Raising a lower bound one operator at a time: 4 electrons in 4 orbitals of the molecule O=C(F)C1=CO1 with its O1–C2 bond stretched to 2.05 Å

The molecule C₃HFO₂ (SMILES O=C(F)C1=CO1, with its heavy atoms numbered from the left), with its O1–C2 bond stretched from 1.18 to 2.05 Å. Bond lengths in Å: C2–C4 1.41; C4–C5 1.30. We keep 4 electrons in 4 localized RHF/6-31G* orbitals, and freeze the other 40. Filled in the mean field: 1 = p(F), 2 = π(C2–C4–C5). Empty: 3 = π*(C4–C5), 4 = π*(C2–C4).

Let a_p and b_p remove an up and a down electron from orbital p, and E_pq = a_p†a_q + b_p†b_q. Then H = Σ h_pq E_pq + ½ Σ (pq|rs) (E_pq E_rs − δ_qr E_ps) is defined by these rounded integrals, with h_pq = h_qp and (pq|rs) = (qp|rs) = (rs|pq). Any others are set to zero. That can drop small repulsion integrals. With that and the rounding, this H is only a model of the active space. Energies are in millihartree.
h11 = −2009, h22 = −1421, h33 = −939, h44 = −1168, h12 = −43, h13 = 31, h14 = 87, h23 = −113, h24 = −28, h34 = −51
(11|11) = 854, (11|22) = 232, (11|33) = 176, (11|44) = 362, (22|22) = 458, (22|33) = 404, (22|44) = 358, (33|33) = 522, (33|44) = 253, (44|44) = 534
(12|12) = 3, (13|13) = 2, (14|14) = 41, (23|23) = 92, (24|24) = 71, (34|34) = 14
(11|12) = 2, (11|13) = −31, (11|14) = −122, (11|23) = 31, (11|24) = 46, (11|34) = 3, (22|12) = −7, (22|13) = 2, (22|14) = 24, (22|23) = 51, (22|24) = −59, (22|34) = −35, (33|12) = −15, (33|13) = 14, (33|14) = 15, (33|23) = −63, (33|24) = −70, (33|34) = −7, (44|12) = 18, (44|13) = −6, (44|14) = 35, (44|23) = 64, (44|24) = 72, (44|34) = −14
(12|14) = 5, (12|23) = 4, (12|24) = 13, (12|34) = 2, (13|14) = 6, (13|23) = −9, (13|24) = −2, (13|34) = 2, (14|23) = 5, (14|24) = 7, (14|34) = −3, (23|24) = −7, (23|34) = −27, (24|34) = 17

E₀ is the lowest energy of this finite-basis H for N↑ = 2 up and N↓ = 2 down electrons. Write u_p = a_p†a_p and d_p = b_p†b_p for the occupations. ⟨H⟩ is linear in the moments, the expectation values of normal-ordered products, which make up the reduced density matrices (RDMs). As H is real, we can take the state to be real, so that a product and its adjoint have the same moment. We also average every state over exchanging up and down, so that ⟨d1⟩ = ⟨u1⟩ and so on. Minimizing ⟨H⟩ over all values of the moments that meet a chosen set of necessary conditions is a semidefinite program, and gives a lower bound (the variational 2-RDM method, or bootstrap).

The N-representability conditions that we impose are:
- Sum rules: ⟨(N↑ − 2)X⟩ = ⟨(N↓ − 2)X⟩ = 0, where X is 1, a_p†a_q or b_p†b_q.
- Box bounds: a product of occupations has a moment between 0 and 1, and any other moment is within ±0.5.
- ⟨A†A⟩ ≥ 0 for each single operator A that is a product of one or two creators or annihilators.
- The square O†O has ⟨O†O⟩ ≥ 0 for every real combination O of the operators in a chosen basis, so that their moment matrix ⟨A†B⟩ is positive semidefinite. It has a block for each way of changing N↑ and N↓, up to exchanging them: a†a (with b†b and 1), a†b, aa, ba, a†a†, a†b†, a and a†. Complete blocks give the P (pair), Q (hole pair) and G (particle–hole) conditions.

This H is small enough to diagonalize, so we do that first. To make a trial state, we take the main kets of the exact lowest state, and optimize and round their amplitudes. This trial state, which we don't normalize, gives an upper bound. In its kets, pq creates the singlet pair a_p†b_q† + a_q†b_p†, and pp creates a_p†b_p†.
ψ = 500|11 22⟩ − 61|11 33⟩ − 33|11 44⟩ − 16|11 23⟩ − 13|22 44⟩ − 8|12 33⟩ − 4|11 34⟩ + 4|13 22⟩ + 4|14 22⟩ + 3|12 44⟩ − 3|22 34⟩ + 2|13 24⟩ − 2|14 23⟩ + 2|33 44⟩
Its energy is U ≈ −4643.521, and its correlation energy, counted from its first ket, is 17.5. The orbitals hold 2.00, 1.96, 0.03 and 0.01 electrons. By the gap we mean U minus the lower bound, and by a gain or loss a rise or fall of the lower bound. We also solve with complete blocks beforehand, and use that bound and E₀ to judge our progress and decide when to stop.

We start with the operators that come nearest to annihilating ψ, those whose ⟨A†A⟩ in ψ is under 0.3 times its average over all states with this number and spin:
Block a†a: all but the constant, u1, u2, a3†a1, a3†a2, a4†a1, a4†a2, d1, d2, b3†b1, b3†b2, b4†b1 and b4†b2
Block a†b: all but a3†b1, a3†b2, a4†b1 and a4†b2
Block aa: all but a2a1
Block ba: all but b1a1, b2a1, b1a2 and b2a2
Block a†a†: all but a3†a4†
Block a†b†: all but a3†b3†, a3†b4†, a4†b3† and a4†b4†
Block a: a3, a4
Block a†: a1†, a2†
The bound is then −4918.0.

At each step we look for single operators or small groups that would rule out the current minimizer, and shortlist them, mainly by cheap estimates that use ψ. We try each candidate by solving again, and keep the one that raises the bound most per operator. Those that we show or work through are picked afterwards: the winner, and a sample that favours large gains and violations. Choices are made before rounding, and ties or very near ties are broken arbitrarily. Gains, losses and computed bounds follow from the rounded gaps, so a very small gain or loss shows as zero. Moments, matrix entries, weights and other diagnostics are each rounded from unrounded values, so they can disagree in the last digits, or show as zero when small. Numbers are computed in floating point unless they are called proved. Proved bounds are rounded outwards, and the windows between them come from the printed numbers, as do percentages. By the minimizer we mean the optimal moments, taken near their analytic centre if they aren't unique.

The dual solution is a certificate: it writes ⟨H⟩ as the bound plus nonnegative terms, such as weighted squares. A term's slack is its value in ψ, so the slacks add up to the gap and show where the bound, or ψ, falls short. In a tight certificate, an operator's square can therefore have a large weight only if the operator nearly annihilates ψ. A certificate's split into squares isn't unique, so squares that we quote in different places can come from different splits.

Step 1. The gap is 274.5. We try 27 candidates, and show 11.
Terms with most slack, taking at most one from each block: 184(0.5 + ⟨a2†b2†b3a3⟩) has 70; 142(0.5 + ⟨a2†b2†b4a4⟩) has 62; 82(0.5 + ⟨a1†b1†b4a4⟩) has 39.
(a) The minimizer has ⟨a1†b1†b3a3⟩ = −0.5 (0.00 in ψ; coefficient 4 in ⟨H⟩, counting every term with this moment) and ⟨a1†b2†b3a4⟩ = −0.5 (0.00 in ψ; coefficient 20 in ⟨H⟩). For A = a1†b3, B = a3†b1, C = a4†b1 and D = a4†b2,
⟨A†A⟩ = ⟨u3⟩ − ⟨u1d3⟩ = 0
⟨A†B⟩ = −⟨a1†b1†b3a3⟩ = 0.5, ⟨B†B⟩ = ⟨u1⟩ − ⟨u1d3⟩ = 1
⟨A†C⟩ = −⟨a1†b1†b4a3⟩ = 0.5, ⟨B†C⟩ = −⟨d1a3†a4⟩ = 0, ⟨C†C⟩ = ⟨u1⟩ − ⟨u1d4⟩ = 1
⟨A†D⟩ = −⟨a1†b2†b3a4⟩ = 0.5, ⟨B†D⟩ = −⟨a1†b4†b3a2⟩ = 0, ⟨C†D⟩ = ⟨a1†a2⟩ − ⟨d4a1†a2⟩ = 0, ⟨D†D⟩ = ⟨u2⟩ − ⟨u2d4⟩ = 1
So O = A − 0.3B − 0.3C − 0.3D has ⟨O†O⟩ = −0.63, against 0.26 in ψ.
Adding a3†b1, a4†b1 and a4†b2 would constrain ⟨a2†b2†b4a4⟩, ⟨a1†b1†b4a4⟩, ⟨a1†b2†b3a3⟩, ⟨a2†b2†b4a3⟩ and 5 more, whose box-bound terms have slack 62 + 39 + 17 + 14 + 42 = 174. They gain 174.1, and separately they gain 41.1, 68.6 and 102.9.
(b) The minimizer has ⟨a1†b2†b4a4⟩ = −0.5 (−0.01 in ψ; coefficient 28 in ⟨H⟩) and ⟨a1†b1†b4a4⟩ = −0.5 (−0.03 in ψ; coefficient 82 in ⟨H⟩). For A = a1†b1†, B = a1†b2† and C = a4†b4†,
⟨A†A⟩ = 1 − 2⟨u1⟩ + ⟨u1d1⟩ = 0
⟨A†B⟩ = −⟨a1†a2⟩ + ⟨d1a1†a2⟩ = 0, ⟨B†B⟩ = 1 − ⟨u1⟩ − ⟨u2⟩ + ⟨u1d2⟩ = 0
⟨A†C⟩ = ⟨a1†b1†b4a4⟩ = −0.5, ⟨B†C⟩ = ⟨a1†b2†b4a4⟩ = −0.5, ⟨C†C⟩ = 1 − 2⟨u4⟩ + ⟨u4d4⟩ = 1
So O = A + B + 0.7C has ⟨O†O⟩ = −0.91, against 0.44 in ψ.
Adding a4†b4† would constrain ⟨a2†b2†b4a4⟩, ⟨a1†b1†b4a4⟩ and ⟨a1†b2†b4a4⟩, whose box-bound terms have slack 62 + 39 + 14 = 115. It gains 115.8.
Gains from other candidates: a3†a2 → 130.6; a4†a2 → 109.0; b3†b2 → 130.6; b4†b2 → 109.0; a3†b2 → 115.4; a2a1 → 13.9; b2a2 → 159.2; a3†b4† → 39.5; a4†b3† → 39.5.
We keep b2a2, which takes a pair from π(C2–C4–C5). To see why b3a3 and b2a2 go together, note that b3a3|11 33⟩ = b2a2|11 22⟩. These kets have amplitudes −61 and 500 in ψ, so they cancel in b3a3 + 0.12 b2a2. Its square averages to 0.00051 in ψ, against 0.015 for b3a3 alone. The new certificate has b2a2 in the square of b3a3 + 0.77 b4a4 + 0.19 b2a2 − 0.08 b4a3 + …, with weight 476, and its cross terms with b2a2 supply all of the coefficient 184 of ⟨a2†b2†b3a3⟩ in ⟨H⟩.

Step 2. The gap is 115.3. We try 31 candidates, and show 13.
Terms with most slack: 82(0.5 + ⟨a1†b1†b4a4⟩) has 39; 36(0.5 − ⟨a1†b2†b3a3⟩) has 17; 28(0.5 + ⟨a1†b2†b4a4⟩) has 14.
(a) The minimizer has ⟨a1†b2†b3a4⟩ = −0.5 (0.00 in ψ; coefficient 20 in ⟨H⟩), ⟨u2⟩ = 0.98, ⟨u3⟩ = 0.02, ⟨u1d3⟩ = 0.02 and ⟨u2d4⟩ = 0.01. For O = a1†b3 − 0.4 a4†b2,
⟨O†O⟩ = [⟨u3⟩ − ⟨u1d3⟩] + 0.16[⟨u2⟩ − ⟨u2d4⟩] + 0.8⟨a1†b2†b3a4⟩ = 0.00 + 0.16 − 0.40 = −0.24, against 0.15 in ψ.
Adding a4†b2 would constrain ⟨a1†b2†b4a4⟩ and ⟨a1†b2†b3a4⟩, whose box-bound terms have slack 14 + 10 = 24. It gains 24.9.
(b) The minimizer has ⟨a1†b1†b4a3⟩ = −0.5 (−0.01 in ψ; coefficient 24 in ⟨H⟩), ⟨a1†b2†b4a4⟩ = −0.5 (−0.01 in ψ; coefficient 28 in ⟨H⟩), ⟨u1⟩ = 0.99, ⟨u4⟩ = 0.01, ⟨u1u3⟩ = 0.01, ⟨u1u4⟩ = 0.00, ⟨u2u4⟩ = 0.01 and ⟨a1†a4†a3a2⟩ = 0.00. For O = b1†b3 + b2†b4 + 0.7 a4†a1,
⟨O†O⟩ = [⟨u3⟩ − ⟨u1u3⟩] + [⟨u4⟩ − ⟨u2u4⟩] + 0.49[⟨u1⟩ − ⟨u1u4⟩] − 2⟨a1†a4†a3a2⟩ + 1.4⟨a1†b1†b4a3⟩ + 1.4⟨a1†b2†b4a4⟩ = 0.01 + 0.00 + 0.49 + 0.00 − 0.70 − 0.70 = −0.90, against 0.47 in ψ.
Adding a4†a1 would constrain ⟨a1†b1†b4a4⟩, ⟨a1†b2†b4a4⟩, ⟨a1†a2†a4a3⟩, ⟨a1†b1†b4a3⟩ and ⟨a1†b2†b3a4⟩, whose box-bound terms have slack 39 + 14 + 14 + 12 + 10 = 89. It gains 79.8.
(c) The minimizer has ⟨a1†b2†b4a4⟩ = −0.5 (−0.01 in ψ; coefficient 28 in ⟨H⟩) and ⟨a1†b1†b4a4⟩ = −0.5 (−0.03 in ψ; coefficient 82 in ⟨H⟩). For A = a1†b1†, B = a1†b2† and C = a4†b4†,
⟨A†A⟩ = 1 − 2⟨u1⟩ + ⟨u1d1⟩ = 0.00
⟨A†B⟩ = −⟨a1†a2⟩ + ⟨d1a1†a2⟩ = 0.00, ⟨B†B⟩ = 1 − ⟨u1⟩ − ⟨u2⟩ + ⟨u1d2⟩ = 0.01
⟨A†C⟩ = ⟨a1†b1†b4a4⟩ = −0.5, ⟨B†C⟩ = ⟨a1†b2†b4a4⟩ = −0.5, ⟨C†C⟩ = 1 − 2⟨u4⟩ + ⟨u4d4⟩ = 0.99
So O = A + B + 0.7C has ⟨O†O⟩ = −0.90, against 0.44 in ψ.
Adding a4†b4† would constrain ⟨a1†b1†b4a4⟩ and ⟨a1†b2†b4a4⟩, whose box-bound terms have slack 39 + 14 = 53. It gains 52.7.
Gains from other candidates: a3†a1 → 44.3; a3†a2 → 40.7; b3†b1 → 44.3; b4†b1 → 79.8; a3†b1 and a4†b1 → 88.6; a4†b1 → 62.0; a2a1 → 13.4; b1a2 → 44.8; a3†b3† → 19.4; a3†b4† → 24.0.
We keep a4†a1, which moves an electron from p(F) to π*(C2–C4).

In tables, O combines the new operators, and perhaps some already in the basis, so that its square has a negative average at the minimizer.

Step 3. The gap is 35.5. We try 27 candidates, and show 10.
Slack in each block or other part of the certificate, leaving out any that rounds to zero: box bounds 23.4, a†a 7.7, a†b 1.0, aa 0.1, ba 2.4, a†a† 0.1, a†b† 0.8.
Terms with most slack: 36(0.5 − ⟨a1†b2†b3a3⟩) has 17; the square of b1†b4 + 0.4 b2†b4 + 0.36 a2†a3 + 0.29 b1†b3 + … with weight 232 has 6.
The off-diagonal moments that lower the minimizer's energy most, relative to ψ, are ⟨a1†b2†b3a3⟩ = 0.5 (0.02 in ψ; coefficient −36 in ⟨H⟩), ⟨a2†b2†b4a4⟩ = −0.13 (−0.06 in ψ; coefficient 142 in ⟨H⟩) and ⟨a1†b1†b4a4⟩ = −0.13 (−0.03 in ψ; coefficient 82 in ⟨H⟩).
The minimizer has ⟨a1†b1†b3a3⟩ = −0.5 (0.00 in ψ; coefficient 4 in ⟨H⟩), ⟨a1†b2†b4a3⟩ = 0.5 (0.00 in ψ; coefficient −8 in ⟨H⟩), ⟨u1⟩ = 0.98, ⟨u3⟩ = 0.02, ⟨u4⟩ = 0.02, ⟨u1u3⟩ = 0.02, ⟨u2u4⟩ = 0.02 and ⟨a1†a4†a3a2⟩ = 0.00. For O = b1†b3 − b2†b4 + 0.7 a3†a1,
⟨O†O⟩ = [⟨u3⟩ − ⟨u1u3⟩] + [⟨u4⟩ − ⟨u2u4⟩] + 0.49[⟨u1⟩ − ⟨u1u3⟩] + 2⟨a1†a4†a3a2⟩ + 1.4⟨a1†b1†b3a3⟩ − 1.4⟨a1†b2†b4a3⟩ = 0.00 + 0.00 + 0.47 + 0.00 − 0.70 − 0.70 = −0.93, against 0.48 in ψ.
Adding a3†a1 would constrain ⟨a1†b2†b3a3⟩, ⟨a1†b2†b4a3⟩ and ⟨a1†b1†b3a3⟩, whose box-bound terms have slack 17.4 + 4.0 + 2.0 = 23.4. It gains 20.6.
Other candidates:
add | O | ⟨O†O⟩ | in ψ | gain
b3†b1 | a1†a3 − a2†a4 + 0.7 b3†b1 | −0.93 | 0.48 | 20.6
b3†b2 | a1†a3 − 0.4 b3†b2 | −0.24 | 0.14 | 18.1
a3†b1, a3†b2, a4†b1 | a1†b3 − 0.4 a3†b1 + 0.4 a3†b2 − 0.03 a4†b1 | −0.49 | 0.30 | 25.3
a3†b2 | a1†b3 + 0.4 a3†b2 | −0.24 | 0.14 | 21.8
a4†b1 | a2†b3 + 0.4 a4†b1 | −0.23 | 0.17 | 5.0
a4†b2 | a2†b4 − 0.1 a4†b2 | −0.012 | 0.0013 | 4.3
b1a1, b2a1, b1a2 | b3a3 + 0.3 b1a1 − 0.3 b2a1 − 0.3 b1a2 | −0.62 | 0.26 | 29.2
b1a2 | b3a4 − 0.4 b1a2 | −0.24 | 0.15 | 21.8
a3†b3† | a1†b1† − a1†b2† + 0.7 a3†b3† | −0.90 | 0.46 | 22.3
We keep a3†b3†, which puts a pair into π*(C4–C5). Note that a2†b2†|11 33⟩ = a3†b3†|11 22⟩. These kets have amplitudes −61 and 500 in ψ, so they cancel in a2†b2† + 0.12 a3†b3†. Its square averages to 0.0045 in ψ, against 0.019 for a2†b2† alone. The new certificate has a3†b3† in the square of a2†b2† − 0.23 a1†b2† − 0.23 a2†b1† + 0.17 a3†b3† + …, with weight 234, and its cross terms with a3†b3† supply all of the coefficient −36 of ⟨a1†b2†b3a3⟩ in ⟨H⟩.

Step 4. The gap is 13.18. We try 24 candidates.
Off the diagonal, the energy is lowered most by ⟨a1†b1†b4a4⟩ = −0.10 (−0.03 in ψ; coefficient 82 in ⟨H⟩), ⟨a2†b2†b4a4⟩ = −0.10 (−0.06 in ψ; coefficient 142 in ⟨H⟩), ⟨a1†b2†b4a3⟩ = 0.5 (0.00 in ψ; coefficient −8 in ⟨H⟩) and ⟨a2†b2†b3a3⟩ = −0.133 (−0.119 in ψ; coefficient 184 in ⟨H⟩).
As a check, we then solve for each operator not yet in block a†a, with these gains: the constant → 0.11; u1 → 0.11; u2 → 0.13; a3†a1 → 4.17; a3†a2 → 0.72; a4†a2 → 7.05; d1 → 0.12; d2 → 0.12; b3†b1 → 4.24; b3†b2 → 1.17; b4†b1 → 0.22; b4†b2 → 6.97.
And for each not yet in block a†b: a3†b1 → 0.29; a3†b2 → 4.03; a4†b1 → 4.16; a4†b2 → 1.85.
And for each not yet in block aa: a2a1 → 0.54.
And for each not yet in block ba: b1a1 → 2.13; b2a1 → 4.51; b1a2 → 4.51.
And for each not yet in block a†a†: a3†a4† → 0.54.
And for each not yet in block a†b†: a3†b4† → 4.18; a4†b3† → 4.18; a4†b4† → 3.88.
The best of these is also the best of our candidates. We keep a4†a2, which moves an electron from π(C2–C4–C5) to π*(C2–C4). Note that b2†b4|11 44⟩ = a4†a2|11 22⟩. These kets have amplitudes −33 and 500 in ψ, so they cancel in b2†b4 + 0.066 a4†a2. Its square averages to 0.00020 in ψ, against 0.0044 for b2†b4 alone. The new certificate has a4†a2 in the square of b2†b4 − 0.42 b3†b4 − 0.32 a1†a3 − 0.11 b1†b3 + 0.11 a4†a2 + …, with weight 332, and its cross terms with a4†a2 supply all of the coefficient −8 of ⟨a1†b2†b4a3⟩ in ⟨H⟩.

Step 5. The gap is 6.13. We try 29 candidates.
Terms with most slack: the square of b1†b4 + 0.31 b1†b3 + 0.26 b2†b3 − 0.16 b1†b2 + … with weight 368 has 2.9; the square of a2†b2† + 0.89 a1†b1† − 0.35 a1†b2† − 0.35 a2†b1† + … with weight 147 has 1.2.
Off the diagonal, the energy is lowered most by ⟨a1†b1†b4a4⟩ = −0.08 (−0.03 in ψ; coefficient 82 in ⟨H⟩), ⟨a1†a4⟩ = −0.001 (0.008 in ψ; coefficient 348 in ⟨H⟩), ⟨a2†b2†b4a4⟩ = −0.082 (−0.065 in ψ; coefficient 142 in ⟨H⟩) and ⟨a1†a3⟩ = −0.012 (0.007 in ψ; coefficient 124 in ⟨H⟩).
As a check, we then solve for each operator not yet in block a†a, with these gains: the constant → 0.09; u1 → 0.07; u2 → 0.11; a3†a1 → 0.22; a3†a2 → 0.42; d1 → 0.08; d2 → 0.10; b3†b1 → 0.37; b3†b2 → 0.84; b4†b1 → 0.15; b4†b2 → 0.17.
And for each not yet in block a†b: a3†b1 → 0.28; a3†b2 → 0.22; a4†b1 → 0.28; a4†b2 → 0.55.
And for each not yet in block aa: a2a1 → 0.15.
And for each not yet in block ba: b1a1 → 1.32; b2a1 → 0.82; b1a2 → 0.82.
And for each not yet in block a†a†: a3†a4† → 0.15.
And for each not yet in block a†b†: a3†b4† → 0.39; a4†b3† → 0.39; a4†b4† → 2.87.
The best of these is also the best of our candidates. We keep a4†b4†, which puts a pair into π*(C2–C4).

Step 6. The gap is 3.26. We try 22 candidates, and show 12.
(a) The minimizer has ⟨a1†b2†b3a4⟩ = −0.094 (0.00 in ψ; coefficient 20 in ⟨H⟩), ⟨u2⟩ = 0.98, ⟨u3⟩ = 0.021, ⟨u4⟩ = 0.008, ⟨u1u4⟩ = 0.004, ⟨u2u3⟩ = 0.001, ⟨a1†a3†a4a2⟩ = −0.001 and ⟨a2†b2†b3a3⟩ = −0.130. For O = b1†b4 + 0.7 b2†b3 + 0.2 a3†a2,
⟨O†O⟩ = [⟨u4⟩ − ⟨u1u4⟩] + 0.49[⟨u3⟩ − ⟨u2u3⟩] + 0.04[⟨u2⟩ − ⟨u2u3⟩] − 1.4⟨a1†a3†a4a2⟩ + 0.4⟨a1†b2†b3a4⟩ + 0.28⟨a2†b2†b3a3⟩ = 0.004 + 0.010 + 0.039 + 0.001 − 0.038 − 0.036 = −0.020, against 0.013 in ψ.
Adding a3†a2 gains 1.15.
(b) For O = a1†a4 + 0.7 a2†a3 + 0.2 b3†b2,
⟨O†O⟩ = [⟨u4⟩ − ⟨u1u4⟩] + 0.49[⟨u3⟩ − ⟨u2u3⟩] + 0.04[⟨u2⟩ − ⟨u2u3⟩] − 1.4⟨a1†a3†a4a2⟩ + 0.4⟨a1†b2†b3a4⟩ + 0.28⟨a2†b2†b3a3⟩ = 0.004 + 0.010 + 0.039 + 0.001 − 0.038 − 0.036 = −0.020, against 0.013 in ψ.
Adding b3†b2 gains 1.34.
Gains from other candidates: the constant → 0.13; d1 → 0.12; b3†b1 → 0.19; b4†b2 → 0.20; a4†b1 → 0.04; a4†b2 → 0.76; b2a1 → 0.91; a3†a4† → 0.15; a3†b4† → 1.30; a4†b3† → 1.30.
We keep b3†b2, which moves an electron from π(C2–C4–C5) to π*(C4–C5). Note that a2†a3|11 33⟩ = b3†b2|11 22⟩. These kets have amplitudes −61 and 500 in ψ, so they cancel in a2†a3 + 0.12 b3†b2. Its square averages to 0.0014 in ψ, against 0.016 for a2†a3 alone.

Step 7. The gap is 1.923. We try 27 candidates, and show 13.
Terms with most slack: the square of b1†b4 + 0.88 b1†b3 − 0.46 b1†b2 + 0.28 b2†b4 + … with weight 165 has 0.50; the square of a1†b1† + 0.21 a2†b2† + 0.12 a1†b2† + 0.12 a2†b1† + … with weight 450 has 0.24; the square of b4a4 + 0.56 b3a3 + 0.38 b4a2 + 0.38 b2a4 + … with weight 224 has 0.20.
(a) The minimizer has ⟨u1d1⟩ = 0.993 (0.998 in ψ) and ⟨a1†b1†b4a3⟩ = −0.038 (−0.006 in ψ; coefficient 24 in ⟨H⟩). For A = a1†b1†, B = a3†b4† and C = a4†b4†,
⟨A†A⟩ = 1 − 2⟨u1⟩ + ⟨u1d1⟩ = 0.0019
⟨A†B⟩ = ⟨a1†b1†b4a3⟩ = −0.038, ⟨B†B⟩ = 1 − ⟨u3⟩ − ⟨u4⟩ + ⟨u3d4⟩ = 0.98
⟨A†C⟩ = ⟨a1†b1†b4a4⟩ = −0.042, ⟨B†C⟩ = −⟨a3†a4⟩ + ⟨d4a3†a4⟩ = 0.00, ⟨C†C⟩ = 1 − 2⟨u4⟩ + ⟨u4d4⟩ = 0.99
So O = A + 0.04B + 0.04C has ⟨O†O⟩ = −0.0013, against 0.0014 in ψ.
Adding a3†b4† gains 0.578.
(b) The minimizer has ⟨a1†b1†b4a3⟩ = −0.038 (−0.006 in ψ; coefficient 24 in ⟨H⟩) and ⟨a1†b1†b4a4⟩ = −0.042 (−0.026 in ψ; coefficient 82 in ⟨H⟩). For A = b1†b4, B = b1†b3, C = a4†a1 and D = a3†a1,
⟨A†A⟩ = ⟨u4⟩ − ⟨u1u4⟩ = 0.00347
⟨A†B⟩ = ⟨a3†a4⟩ − ⟨u1a3†a4⟩ = 0.00054, ⟨B†B⟩ = ⟨u3⟩ − ⟨u1u3⟩ = 0.00342
⟨A†C⟩ = ⟨a1†b1†b4a4⟩ = −0.0419, ⟨B†C⟩ = ⟨a1†b1†b4a3⟩ = −0.0380, ⟨C†C⟩ = ⟨u1⟩ − ⟨u1u4⟩ = 0.992
⟨A†D⟩ = ⟨a1†b1†b4a3⟩ = −0.0380, ⟨B†D⟩ = ⟨a1†b1†b3a3⟩ = 0.0018, ⟨C†D⟩ = −⟨u1a3†a4⟩ = −0.003, ⟨D†D⟩ = ⟨u1⟩ − ⟨u1u3⟩ = 0.98
So O = A + 0.5B + 0.06C + 0.04D has ⟨O†O⟩ = −0.00029, against 0.0023 in ψ.
Adding a3†a1 gains 0.141.
Gains from other candidates: b3†b1 → 0.076; b4†b1 → 0.075; b4†b2 → 0.095; a3†b2 and a4†b1 → 0.350; a3†b2, a4†b1 and a4†b2 → 0.664; a4†b1 → 0.090; a4†b2 → 0.248; b1a1 → 0.553; b2a1 and b1a2 → 0.181; b1a2 → 0.135; a4†b3† → 0.578.
We keep a3†b4†, which puts a pair into π*(C4–C5) and π*(C2–C4).

Step 8. The gap is 1.345. We try 25 candidates, and show 11.
(a) The minimizer has ⟨a1†b1†b4a4⟩ = −0.042 (−0.026 in ψ; coefficient 82 in ⟨H⟩), ⟨u1d1⟩ = 1.00, ⟨u2d2⟩ = 0.98, ⟨u4d4⟩ = 0.0052, ⟨a1†b1†b2a2⟩ = 0.00 and ⟨a2†b2†b4a4⟩ = −0.067. For O = b4a4 + 0.07 b2a2 + 0.04 b1a1,
⟨O†O⟩ = ⟨u4d4⟩ + 0.0049⟨u2d2⟩ + 0.0016⟨u1d1⟩ + 0.14⟨a2†b2†b4a4⟩ + 0.08⟨a1†b1†b4a4⟩ + 0.0056⟨a1†b1†b2a2⟩ = 0.00520 + 0.00480 + 0.00160 − 0.00938 − 0.00336 + 0.00000 = −0.00114, against 0.00030 in ψ.
Adding b1a1 gains 0.403.
(b) The minimizer has ⟨a1†b2†b3a4⟩ = −0.012 (−0.004 in ψ; coefficient 20 in ⟨H⟩) and ⟨a1†b1†b4a4⟩ = −0.042 (−0.026 in ψ; coefficient 82 in ⟨H⟩). For A = b1†b4, B = b2†b3, C = a3†a2 and D = a4†a1,
⟨A†A⟩ = ⟨u4⟩ − ⟨u1u4⟩ = 0.00254
⟨A†B⟩ = −⟨a1†a3†a4a2⟩ = 0.00003, ⟨B†B⟩ = ⟨u3⟩ − ⟨u2u3⟩ = 0.0174
⟨A†C⟩ = ⟨a1†b2†b3a4⟩ = −0.0115, ⟨B†C⟩ = ⟨a2†b2†b3a3⟩ = −0.1218, ⟨C†C⟩ = ⟨u2⟩ − ⟨u2u3⟩ = 0.978
⟨A†D⟩ = ⟨a1†b1†b4a4⟩ = −0.0415, ⟨B†D⟩ = ⟨a1†b2†b3a4⟩ = −0.012, ⟨C†D⟩ = −⟨a1†a3†a4a2⟩ = 0.000, ⟨D†D⟩ = ⟨u1⟩ − ⟨u1u4⟩ = 0.99
So O = A + 0.7B + 0.1C + 0.05D has ⟨O†O⟩ = −0.0010, against 0.0010 in ψ.
Adding a3†a2 gains 0.109.
Gains from other candidates: u1 → 0.055; d1 → 0.057; b4†b1 → 0.122; a3†b1 → 0.022; a3†b2 and a4†b1 → 0.095; a4†b2 → 0.174; b2a1 and b1a2 → 0.095; b1a2 → 0.062; a4†b3† → 0.052.
We keep b1a1, which takes a pair from p(F).

Step 9. The gap is 0.942. We try 21 candidates, and show 10.
Slack by part: a†a 0.24, a†b 0.12, aa 0.01, ba 0.23, a†a† 0.01, a†b† 0.33.
add | O | ⟨O†O⟩ | in ψ | gain
1 | a2†a3 + 0.4 a1†a4 − 0.3 a2†a4 − 0.3 b1†b4 + 0.12 b3†b2 + 0.03 | −0.00027 | 0.00048 | 0.061
u1 | a2†a3 + 0.4 a1†a4 − 0.3 a2†a4 − 0.3 b1†b4 + 0.12 b3†b2 + 0.03 u1 | −0.00026 | 0.00047 | 0.057
a3†a2 | b1†b4 + 0.7 b2†b3 − 0.1 a2†a3 + 0.1 a3†a2 + 0.04 a4†a1 + 0.02 a4†a2 | −0.00070 | 0.00053 | 0.066
b4†b1 | a1†a4 + 0.8 a2†a3 − 0.2 a2†a4 − 0.1 b2†b3 + 0.1 b3†b2 + 0.04 b4†b1 | −0.00066 | 0.00048 | 0.077
a3†b1, a3†b2, a4†b1 | a2†b3 − 0.9 a1†b4 − 0.13 a3†b2 + 0.04 a3†b1 + 0.04 a4†b1 | −0.0029 | 0.00054 | 0.163
a3†b2 | a2†b3 − 0.6 a1†b3 − 0.6 a1†b4 − 0.14 a3†b2 | −0.00086 | 0.0010 | 0.076
b2a1 | b3a3 − 0.3 b3a4 + 0.12 b2a2 − 0.03 b2a1 | −0.00040 | 0.00038 | 0.119
b2a1, b1a2 | b3a3 + 0.12 b2a2 − 0.02 b2a1 − 0.02 b1a2 | −0.00075 | 0.000039 | 0.194
b1a2 | b3a3 − 0.3 b4a3 + 0.12 b2a2 − 0.03 b1a2 | −0.00040 | 0.00038 | 0.119
a4†b3† | a1†b1† + 0.03 a4†b4† + 0.014 a3†b4† + 0.01 a4†b3† | −0.000080 | 0.00010 | 0.060
We keep b2a1, which takes a pair from p(F) and π(C2–C4–C5).

Step 10. The gap is 0.823. We try 20 candidates, and show 11.
Terms with most slack: the square of a1†b1† + 0.26 a2†b1† + 0.25 a2†b2† − 0.16 a1†b4† + … with weight 545 has 0.13; the square of b4a4 − 0.94 b3a3 + 0.69 b4a2 + 0.42 b2a4 + … with weight 157 has 0.13; the square of b2†b4 + 0.71 a2†a3 + 0.51 b1†b4 − 0.42 b3†b4 + … with weight 137 has 0.12.
(a) The minimizer has ⟨a2†b2†b3a3⟩ = −0.12122 (−0.1193 in ψ; coefficient 184 in ⟨H⟩), ⟨a1†b2†b3a3⟩ = 0.0209 (0.016 in ψ; coefficient −36 in ⟨H⟩), ⟨u1d2⟩ = 0.98, ⟨u2d2⟩ = 0.978, ⟨u3d3⟩ = 0.01568, ⟨d2a1†a2⟩ = 0.000 and ⟨a1†b2†b1a2⟩ = 0.00. For O = b3a3 + 0.12 b2a2 − 0.02 b2a1 − 0.02 b1a2,
⟨O†O⟩ = ⟨u3d3⟩ + 0.0144⟨u2d2⟩ + 0.0008⟨u1d2⟩ + 0.24⟨a2†b2†b3a3⟩ − 0.08⟨a1†b2†b3a3⟩ − 0.0096⟨d2a1†a2⟩ + 0.0008⟨a1†b2†b1a2⟩ = 0.03055 (diagonal) − 0.03076 (cross terms) = −0.00021, against 0.000039 in ψ.
Adding b1a2 gains 0.075.
(b) The minimizer has ⟨a1†b2†b4a3⟩ = 0.011 (0.004 in ψ; coefficient −8 in ⟨H⟩) and ⟨a2†b2†b3a3⟩ = −0.1212 (−0.1193 in ψ; coefficient 184 in ⟨H⟩). For A = a2†b3, B = a1†b4 and C = a3†b2,
⟨A†A⟩ = ⟨u3⟩ − ⟨u2d3⟩ = 0.01561
⟨A†B⟩ = −⟨a1†b3†b4a2⟩ = −0.00030, ⟨B†B⟩ = ⟨u4⟩ − ⟨u1d4⟩ = 0.00156
⟨A†C⟩ = −⟨a2†b2†b3a3⟩ = 0.1212, ⟨B†C⟩ = −⟨a1†b2†b4a3⟩ = −0.0111, ⟨C†C⟩ = ⟨u2⟩ − ⟨u2d3⟩ = 0.978
So O = A − 0.7B − 0.13C has ⟨O†O⟩ = −0.00021, against 0.00093 in ψ.
Adding a3†b2 gains 0.064.
Gains from other candidates: the constant → 0.035; u1 → 0.033; u2 → 0.038; a3†a2 → 0.048; b4†b1 → 0.056; b4†b2 → 0.016; a3†b1 → 0.010; a4†b1 → 0.030; a4†b3† → 0.064.
We keep b1a2, which takes a pair from p(F) and π(C2–C4–C5).

Step 11. The gap is 0.748. We try 21 candidates, and show 7.
add | O | ⟨O†O⟩ | in ψ | gain
a3†a2 | b1†b4 + 0.7 b2†b3 − 0.3 b1†b2 + 0.1 a3†a2 + 0.04 a4†a1 + 0.01 a4†a2 | −0.00059 | 0.00062 | 0.045
b4†b1 | a1†a4 + 0.7 a2†a3 − 0.4 a1†a2 + 0.1 b3†b2 + 0.04 b4†b1 | −0.00043 | 0.00081 | 0.044
a3†b2 | a2†b3 − 0.8 a1†b4 − 0.5 a1†b1 − 0.14 a3†b2 | −0.0013 | 0.0011 | 0.065
a3†b2, a4†b1 | a1†b4 − a2†b3 + 0.14 a3†b2 − 0.05 a4†b1 | −0.0028 | 0.0011 | 0.111
a3†b2, a4†b1, a4†b2 | a1†b4 − a2†b3 + 0.13 a3†b2 − 0.05 a4†b1 − 0.003 a4†b2 | −0.0028 | 0.00092 | 0.142
a4†b1 | a3†b3 − 0.8 a1†b4 + 0.3 a2†b3 − 0.2 a3†b4 + 0.03 a4†b1 | −0.00040 | 0.00028 | 0.054
a4†b3† | a1†b1† + 0.77 a2†b2† + 0.09 a3†b3† + 0.08 a4†b4† + 0.02 a3†b4† + 0.02 a4†b3† | −0.00019 | 0.00029 | 0.050
We keep a3†b2, which moves an electron from π(C2–C4–C5) to π*(C4–C5) and flips its spin. Note that a2†b3|11 33⟩ = −a3†b2|11 22⟩. These kets have amplitudes −61 and 500 in ψ, so they cancel in a2†b3 − 0.12 a3†b2. Its square averages to 0.00034 in ψ, against 0.015 for a2†b3 alone. The new certificate has a3†b2 in the square of a4†b4 + 0.79 a2†b3 + 0.78 a3†b4 − 0.1 a3†b2 + …, with weight 74, and its cross terms with a3†b2 supply 16 of the coefficient 68 of ⟨a2†b4†b3a4⟩ in ⟨H⟩.

With 11 operators added, the bound is −4644.204 and the gap is 0.683. We stop here, because little is left to gain in this way.

Gains from completing one block: a†a → 0.177; a†b → 0.109; aa → 0.001; a†a† → 0.001; a†b† → 0.049.
Completing every block, which gives all of P, Q and G, would leave a gap of 0.401. Adding the T1 and T2 conditions as well, ⟨O†O + OO†⟩ ≥ 0 for every cubic O, would leave 0.103.

To see which of the first 10 choices still matter, we take each out of the final basis in turn:
operators | gain when added | loss if removed now
b2a2 | 159.2 | 4.72
a4†a1 | 79.8 | 0.142
a3†b3† | 22.3 | 0.253
a4†a2 | 7.05 | 0.257
a4†b4† | 2.87 | 1.449
b3†b2 | 1.34 | 0.521
a3†b4† | 0.578 | 0.219
b1a1 | 0.403 | 0.478
b2a1 | 0.119 | 0.076
b1a2 | 0.075 | 0.076

The sum-of-squares certificate for the conditions that we chose, rounded to rational numbers and verified in exact arithmetic, proves E₀ ≥ −4644.204. These are some of its main squares:
weight | operator | slack
747 | a1†b1† − 0.24 a1†b4† − 0.13 a4†b1† + 0.09 a2†b1† + … | 0.07
500 | b4a4 + 0.2 b4a2 + 0.2 b2a4 + 0.15 b3a3 + … | 0.06
366 | b3a3 − 0.21 b3a2 − 0.21 b2a3 − 0.16 b4a3 + … | 0.02
228 | a2†b2† + 0.14 a3†b1† + 0.13 a3†b3† + 0.1 a1†b3† + … | 0.08
146 | b2†b4 + 0.6 a2†a3 − 0.46 b3†b4 + 0.4 b1†b4 + … | 0.12
44 | d4 − 0.97 u4 + 0.72 b1†b4 + 0.67 a2†a3 + … | 0.03
Since a1†b1† puts an electron into the nearly full p(F), it nearly annihilates ψ, and its square averages to only 0.0007 there.

With the trial state, we have proved −4644.204 ≤ E₀ ≤ −4643.520, a window of 0.684, or 3.9% of ψ's correlation energy. Our earlier diagonalization gave E₀ ≈ −4643.624, so the lower bound is off by 0.580 and the upper by 0.104.